Delsarte–Yudin bounds for 57 pure states on ℂP⁴ with the frame potential (1 − r²)⁵

N = 57 pure states of a system with 5 levels act as classical particles. Unit vectors x and y have the distance r = √(1 − |⟨x,y⟩|²). The energy E sums (1 − r²)⁵ over all 1596 pairs, and E₀ is its minimum.

Bounds are rounded outwards (lower ones down, upper ones up). Gaps come from the printed bounds.

With t = |⟨x,y⟩|², a pair has f(t) = t⁵. The zonal polynomials of ℂP⁴ are P₁ = (5t − 1)/4, P₂ = (21t² − 12t + 1)/10, P₃ = (84t³ − 84t² + 21t − 1)/20, P₄ = (330t⁴ − 480t³ + 216t² − 32t + 1)/35, … By the addition theorem, each structure factor S_k = 1 + (2/57) Σ_pairs P_k(t) is a sum of squares. For h = Σ c_k P_k,
E = 1624.5 c₀ − 28.5 h(1) + Σ_pairs (f − h) + 28.5 Σ_(k≥1) c_k S_k,
so E₀ ≥ 1624.5 c₀ − 28.5 h(1) if h ≤ f and c₁, c₂, … ≥ 0.

Where should h touch f? The uniform moments are ⟨t^j⟩ = 1/5, 1/15, 1/35, … If S₁ to S_m vanished, a particle's 56 partners would have Σ t^j = 57⟨t^j⟩ − 1 = 52/5, 14/5, 22/35, … up to j = m. Rule m, the Gauss or Radau quadrature for these sums, puts w partners at each root t of a polynomial. As f's derivatives are nonnegative, its Hermite interpolant there is an h ≤ f. Each has c_k ≥ 0, and proves E₀ ≥ 28.5 Σ w f. The last column is the rule's own 1 + Σ w P_(m+1)(t), which no real configuration can make negative. All entries are calculated from the unrounded t and w.
m | polynomial | t (w) | f(t) | lower bound | S_(m+1)
1 | 70t − 13 | 0.186 (56) | 0.0002209 | 0.35 | −1.8
2 | t(26t − 7) | 0 (17.37), 7/26 (38.63) | 0, 0.001415 | 1.557 | 0.53
At m = 3, 112t² − 14t − 3 has a root outside (0, 1). Rule 2 has S₄ = 1.9, S₅ = 0.35, S₆ = 1.2, S₇ = 0.98, S₈ = 1.0, and nothing negative up to k = 14, so by duality those degrees add nothing.

For an explicit h of degree 2, round the nodes to 0, 0.25, 0.25 (doubled where h is tangent). Calculated unrounded and shown to 6 decimals, f's divided differences are
order 0: 0, 0.000977, 0.000977
order 1: 0.003906, 0.019531
order 2: 0.0625
h = 0.003906t + 0.0625t(t − 0.25)
= −0.011719t + 0.0625t²
= 0.001823 + 0.019196 P₁ + 0.029762 P₂.
Here f − h = t(t − 0.25)² f⁽³⁾(ξ)/6 ≥ 0, h(1) = 0.050781 and E₀ ≥ 1.51.

The best of 1000 numerical descents has, numerically, 18 kinds of site, with t from 0 to 0.369. Its verified energy gives 1.557 ≤ E₀ ≤ 1.855. Relative to the upper bound, the gap is 81% at degree 1 and 16% at 2.

Of the remaining gap of 0.298, Σ (f − h) supplies 82.0% (all shares are uncertified, and from unrounded values). Here the trial's pairs are assigned to the relaxed optimum's nearest shell in t:
r | partners, relaxed | partners, trial | share of gap
0.855 | 38.6 | 38.07 | 64.8%
1.000 | 17.4 | 17.93 | 17.2%
The S_k supply 18.0%. Forbidding P_k at degree 2 adds the last column to the relative gap. A 0 means zero within the solvers' tolerance.
k | c_k | relaxed S_k | trial S_k | share of gap | loss
1 | 0.0231 | 0 | 0.011 | 2.4% | 84%
2 | 0.0372 | 0 | 0.044 | 15.6% | 65%

No slack term can exceed the gap, so a ground state has every r ≥ 0.44 (by interval bounds on the last f − h; the trial's least is 0.795) and S₁ ≤ 0.298/(28.5c₁) ≤ 0.46.